Choosing moments to bound the energy of a seven-site cluster with 15 bonds in the extended Hubbard model

The seven sites have one orbital each, and the 15 bonds are 1–2–…–7, 1–3, 1–5, 1–7, 2–5, 2–7, 3–6, 3–7, 4–7 and 5–7. The Hamiltonian is H = −t Σ hᵢⱼ + U Σ nᵢ↑nᵢ↓ + V Σ (nᵢ − 1)(nⱼ − 1), where hᵢⱼ = Σσ (c†ᵢσ cⱼσ + h.c.) hops along a bond. Here t = 1, U = 2 and V = 1 on the bonds, so energies are in units of t.

E₀ is the lowest energy of this finite lattice model with six electrons. Which of 10 families of constraints raise a lower bound on it most?

Bounds are rounded outwards (lower ones down, upper ones up), and in the table of candidates, shares between 1.5% and 2% are rounded down. Unless stated otherwise, gaps and percentages come from the printed numbers.

The one-electron levels are −4.455, −0.519, 0 (twice), 1, 1.286 and 2.689, so six free electrons leave an open shell, with two in the two orbitals at 0, at a total of −9.95. With the interaction, the best determinant found, which breaks spin symmetry with |n↑ − n↓| up to 0.26, gives E₀ ≤ −8.580, and a Lanczos vector of spin 0 over 1225 determinants gives E₀ ≤ −8.808. Their difference, 0.228, serves as the correlation energy.

A ground state makes the matrix ⟨A†B⟩ positive semidefinite for A, B in any list of operators, and has ⟨A†(Σnᵢ − 6)⟩ = 0, so the least ⟨H⟩ under these conditions is a lower bound. The first list has 1, cᵢσ, nᵢ, nᵢ↑nᵢ↓, cᵢ↑cᵢ↓, the spins Sᵢ and their adjoints. Averaging over spin rotations and the eight permutations of the sites that preserve H leaves 68 unknown moments, and the bound is −11.784. No state has the optimal moments found. They make site 7 empty, single and double with probabilities p₀ = 0.688, p₁ = 0.000 and p₂ = 0.312, for which Cauchy–Schwarz limits √(⟨h₁₇⟩² + ⟨h₂₇⟩² + ⟨h₃₇⟩² + ⟨h₄₇⟩² + ⟨h₅₇⟩² + ⟨h₆₇⟩²) to √(8p₁)(√p₀ + √p₂) = 0.00, yet they have √(0.460² + 0.460² + 0.865² + 0.869² + 0.865² + 0.869²) = 1.85.

At site 4 the equations of motion are
  [c₄↑, H] = −c₃↑ − c₅↑ − c₇↑ + 2n₄↓c₄↑ + φc₄↑,
  [n₄↓c₄↑, H] = 2n₄↓c₄↑ + φn₄↓c₄↑ − (n₄↓c₃↑ − S⁻₄c₃↓ + c†₃↓c₄↑c₄↓) − (n₄↓c₅↑ − S⁻₄c₅↓ + c†₅↓c₄↑c₄↓) − (n₄↓c₇↑ − S⁻₄c₇↓ + c†₇↓c₄↑c₄↓),
where φ = (n₃ − 1) + (n₅ − 1) + (n₇ − 1) is the potential of the other sites.
They suggest some of these 10 candidates, each taken together with adjoints, spin-rotated images and i ↔ j:
- Hubbard operators: nᵢ↓cᵢ↑ on the 7 sites
- bond hops: c†ᵢσ cⱼσ′ on the 15 bonds
- bond pairs: cᵢσ cⱼσ′ on the 15 bonds
- spin-dressed electrons: Sᶻᵢcⱼ↑ + S⁻ᵢcⱼ↓ on the 15 bonds
- pair-dressed holes: c†ⱼ↓cᵢ↑cᵢ↓ on the 15 bonds
- exchange operators: Sᵢ·Sⱼ on the 15 bonds
- spin twists: Sᵢ×Sⱼ on the 15 bonds
- distant charge dressings: nᵢcₖ↑ on the 6 pairs i, k two bonds apart
- two-site density matrices: ρ ⪰ 0 on the 15 bonds
- three-site density matrices: ρ ⪰ 0 on the 31 connected triples

Each round tries every candidate left. The table gives the share of the remaining gap that it closes, and the best is kept. A row ends when its family is kept. We stop after six rounds. Figures for sets whose bounds aren't printed use unrounded values.

candidate | round 1 | round 2 | round 3 | round 4 | round 5 | round 6
Hubbard operators | 19% | 8% | 5% | 1% | 31%
bond hops | 69% | 31%
bond pairs | 46% | 11% | 34%
spin-dressed electrons | 4% | 6% | 7% | 1% | 17% | 18%
pair-dressed holes | 16% | 3% | 4% | 1% | 7% | 9%
exchange operators | 0% | 1% | 6% | 2% | 1.6% | 1%
spin twists | 0% | <0.1% | 0.4% | 0.2% | 1% | 1%
distant charge dressings | 50% | 30% | 30% | 16%
two-site density matrices | 38% | 0% | 0% | 0% | 0% | 0%
three-site density matrices | 69%

round | added | moments | largest block | seconds for the kept set | E₀ ≥ | gap/correlation energy
1 | three-site density matrices | 658 | 8 | 0.5 | −9.739 | 408%
2 | bond hops | 692 | 19 | 0.5 | −9.454 | 283%
3 | bond pairs | 695 | 19 | 0.4 | −9.235 | 187%
4 | distant charge dressings | 712 | 19 | 0.5 | −9.166 | 157%
5 | Hubbard operators | 714 | 19 | 0.8 | −9.055 | 108%
6 | spin-dressed electrons | 788 | 23 | 0.7 | −9.010 | 89%

The Hubbard operators work together with the distant charge dressings: they raise the bound by 0.006 in round 4, but by 0.111 in round 5. Once the three-site density matrices are in, the gain from bond hops falls from 2.039 to 0.285. Leaving one family out of the final set multiplies its gap by 1.40 (three-site density matrices), 1.56 (bond hops), 1.15 (bond pairs), 1.97 (distant charge dressings), 1.48 (Hubbard operators) and 1.22 (spin-dressed electrons).

Here are some uncertified moments of the optima found, beside the symmetry-averaged trial state's.

moment | round 1 | round 2 | round 6 | trial state
⟨n₁⟩ | 0.821 | 0.797 | 0.791 | 0.798
⟨n₃⟩ | 0.865 | 0.963 | 1.098 | 1.355
⟨n₄⟩ | 1.005 | 0.919 | 0.814 | 0.567
⟨n₇⟩ | 0.619 | 0.643 | 0.593 | 0.560
⟨n₁↑n₁↓⟩ | 0.117 | 0.115 | 0.109 | 0.125
⟨n₃↑n₃↓⟩ | 0.289 | 0.310 | 0.319 | 0.417
⟨n₄↑n₄↓⟩ | 0.301 | 0.206 | 0.103 | 0.035
⟨n₇↑n₇↓⟩ | 0.131 | 0.070 | 0.077 | 0.073
⟨h₁₂⟩ | 1.583 | 1.517 | 1.476 | 1.565
⟨h₁₃⟩ | 0.492 | 0.464 | 0.475 | 0.489
⟨h₁₇⟩ | 0.403 | 0.388 | 0.366 | 0.348
⟨h₃₄⟩ | 0.575 | 0.598 | 0.544 | 0.529
⟨h₃₇⟩ | 0.714 | 0.728 | 0.801 | 0.851
⟨S₁·S₂⟩ | −0.304 | −0.278 | −0.283 | −0.286
⟨S₁·S₃⟩ | −0.020 | −0.019 | −0.023 | −0.022
⟨S₁·S₇⟩ | 0.004 | −0.009 | −0.019 | −0.012
⟨S₃·S₄⟩ | −0.029 | −0.047 | −0.037 | −0.026

The mean occupations per one-electron orbital, each rounded on its own, are:

level | round 1 | round 2 | round 6 | trial state
−4.455 | 2.000 | 1.997 | 1.987 | 1.987
−0.519 | 1.996 | 1.845 | 1.764 | 1.904
0.000 | 0.903 | 0.963 | 1.041 | 1.015
1.000 | 0.030 | 0.038 | 0.053 | 0.016
1.286 | 0.163 | 0.187 | 0.085 | 0.035
2.689 | 0.004 | 0.007 | 0.030 | 0.029

With the multipliers checked in interval arithmetic, the families kept give −9.010 ≤ E₀ ≤ −8.808. For other values of V, here is the bracket with the first list and Hubbard operators, and the share of it that one more family closes.

V | 0 | 0.25 | 0.5 | 2
E₀ ≤ | −8.114 | −8.237 | −8.367 | −14.929
E₀ ≥ | −8.630 | −9.016 | −9.444 | −16.715
bond hops | 3% | 34% | 48% | 90%
bond pairs | 0% | 6% | 10% | 48%
spin-dressed electrons | 51% | 24% | 9% | 10%
pair-dressed holes | 2% | 10% | 11% | 35%
exchange operators | 0% | 0% | 0% | 0%
spin twists | 0% | 0% | 0% | 0%
distant charge dressings | 24% | 54% | 69% | 78%
two-site density matrices | 0% | 12% | 17% | 50%
three-site density matrices | 61% | 71% | 68% | 94%